A moment hierarchy for spins 1 on a polyhedron of 15 quadrilaterals

All 17 sites have spin s = 1. H = Σ J Sᵢ·Sⱼ over 30 bonds:
J = 1 on the path 1–2–…–17, 1–4, 1–8, 2–7, 3–6, 4–13, 5–10, 5–14, 6–9, 8–13, 9–12, 10–15, 11–16, 12–17, 14–17
It has 1.3×10⁸ states and 12 site symmetries. Enclose its ground-state energy E₀.

Bounds are rounded outwards (lower ones down, upper ones up). Gaps and percentages come from the printed bounds.

Luttinger–Tisza. As a matrix, J + diag(μ) ⪰ 0 for μ = 3 on {1,2,3,7,11,15,16,17} and 4 on {4,5,6,8,9,10,12,13,14}. Then H + ½Σ μSᵢ² is a sum of squares, and E₀ ≥ −½Σ μ s(s+1) = −½(8×3×2 + 9×4×2) ≥ −60.000. With s² instead, unentangled states have ⟨H⟩ ≥ −30.000.

Or split H into solvable pieces and their symmetry images, and add up the minima. S(A) sums the spins on the sites A:
  S₄·S(1,3,5,13) ≥ −1×(4 + 1) = −5 [6 images]
  S₂·S(1,3,7) ≥ −1×(3 + 1) = −4; likewise S₁₆·S(11,15,17)
So E₀ ≥ −6×5 − 2×4 = −38. Luttinger–Tisza's optimum would make S₄·S(1,3,5,13) ≈ −8.0, below its minimum.

From above, couple spins of sizes a and b to c (a ⊗ b → c), step by step. In a coupled state Sᵢ acts as gᵢS(A) (projection theorem), with g = 1 at first. Joining A to B adds the energy K times the product S(A)·S(B), where K = Σ J gᵢgⱼ over the bonds between them:
  Align S(1,3,7) to 3: g = 1/3.
  Align S(4,6,8) to 3: g = 1/3.
  Align S(5,9) to 2: g = 1/2.
  Align S(11,15,17) to 3: g = 1/3.
  Align S(12,14) to 2: g = 1/2.
  S(11,15,17) with S₁₆, 3 ⊗ 1 → 2: product (6 − 12 − 2)/2 = −4, K = 3×1×(1/3) = 1, energy −4; g scales by (12 − 4)/6 = 4/3 and −1/3.
  S(5,9) with S(11,15,16,17), 2 ⊗ 2 → 4: product (20 − 6 − 6)/2 = 4, K = 0, energy 0; g scales by 1/2 and 1/2.
  S(1,3,7) with S₂, 3 ⊗ 1 → 2: product (6 − 12 − 2)/2 = −4, K = 3×1×(1/3) = 1, energy −4; g scales by (12 − 4)/6 = 4/3 and −1/3.
  S(5,9,11,15,16,17) with S₁₀, 4 ⊗ 1 → 3: product (12 − 20 − 2)/2 = −5, K = 2×1×(1/4) + 2×1×(2/9) = 17/18, energy −85/18; g scales by (20 − 5)/12 = 5/4 and −1/4.
  S(5,9,10,11,15,16,17) with S₁₃, 3 ⊗ 1 → 4: product (20 − 12 − 2)/2 = 3, K = 0, energy 0; g scales by (12 + 3)/20 = 3/4 and 1/4.
  S(5,9,10,11,13,15,16,17) with S(12,14), 4 ⊗ 2 → 2: product (6 − 20 − 6)/2 = −10, K = 2×1×(15/64)×(1/2) + 4×1×(5/24)×(1/2) + 2×1×(1/4)×(1/2) = 173/192, energy −865/96; g scales by (20 − 10)/6 = 5/3 and −2/3.
  S(1,2,3,7) with S(5,9…17), 2 ⊗ 2 → 4: product (20 − 6 − 6)/2 = 4, K = 0, energy 0; g scales by 1/2 and 1/2.
  S(1,2,3,5,7,9…17) with S(4,6,8), 4 ⊗ 3 → 1: product (2 − 20 − 12)/2 = −15, K = 6×1×(2/9)×(1/3) + 4×1×(25/128)×(1/3) + 2×1×(5/24)×(1/3) = 27/32, energy −405/32.
So E₀ ≤ −2×4 − 85/18 − 865/96 − 405/32 = −619/18, with S = 1.

Matrix-product states of spin 1 keeping 10, 30, 100 and 300 multiplets (10 s) certify E₀ ≤ −36.208, −36.340, −36.343 and −36.343. From below, minimize ⟨H⟩ over moments that obey ⟨O†O⟩ ≥ 0 for O in a growing span of operators, and two commutator conditions that any ground state meets. Quadratics are Sᵢ·Sⱼ, Sᵢ×Sⱼ and the symmetric traceless tensors SᵢᵃSⱼᵇ (also with i = j). Gaps are relative to the best trial energy, −36.343:
  the identity and the 17 spins, which is Luttinger–Tisza with the best μ (21 moments, <0.1 s): E₀ ≥ −60.000, gap 65%
  + quadratics on the 30 bonds (194 moments, 0.1 s): E₀ ≥ −37.377, gap 2.8%
  + quadratics on 78 pairs within distance 2 (660 moments, 0.7 s): E₀ ≥ −36.656, gap 0.86%
  + quadratics on all 136 pairs (934 moments, 3 s): E₀ ≥ −36.552, gap 0.58%
  + ⟨[H, Sᵢ·Sⱼ×Sₖ]⟩ = 0 (934 moments, 3 s): E₀ ≥ −36.549, gap 0.57%
  + ⟨[O†, [H, O]]⟩ ≥ 0 (934 moments, 8 s): E₀ ≥ −36.511, gap 0.46%
  + Sᵢ(Sⱼ·Sₖ) and Sᵢ·Sⱼ×Sₖ on connected sites (4428 moments, 64 s): E₀ ≥ −36.380, gap 0.10%
So −2.1400 ≤ E₀/17 ≤ −2.1378. Entanglement gains at least −30 + 36.343 = 6.343, and the enclosure's width, 0.037, is 0.58% of that.

The quadratics gain 23.448 in reaching −36.552. That bound falls to −38.207 (7% of the gain lost) without Sᵢ·Sⱼ, falls to −44.542 (34% of the gain lost) without Sᵢ×Sⱼ and barely changes without the tensors.

Uncertified mean ⟨Sᵢ·Sⱼ⟩ in the last relaxation (trial state in brackets), for 78 of the 136 pairs:
  distance 1: −1.291 (−1.289) on 6 pairs like 1–2, −1.224 (−1.223) on 12 pairs like 1–4, −1.162 (−1.161) on 12 pairs like 4–5
  distance 2: 0.955 (0.955) on 6 pairs like 1–3, 0.867 (0.868) on 12 pairs like 1–5, 0.906 (0.907) on 6 pairs like 1–13, 0.923 (0.924) on 6 pairs like 2–4
  distance 3: −0.905 (−0.907) on 6 pairs like 1–6
  distance 4: 0.744 (0.751) on 6 pairs like 1–11
  distance 5: −0.705 (−0.716) on 6 pairs like 1–16
The pieces' gap of 4.6% arises as the trial state's unrounded correlations give S₄·S(1,3,5,13) ≈ −4.77 against −5 and S₂·S(1,3,7) ≈ −3.87 against −4.

With ⟨H⟩ at most the trial energy, quadratics and commutators certify that in any ground state ⟨Sᵢ·Sⱼ⟩, averaged over the 12 pairs like 4–5, is in [−1.185, −1.133], below the unentangled limit −1. Likewise 1.6 ≤ S(S+1) ≤ 3, so the total spin is 1. As no loop is frustrated, Lieb–Mattis agrees.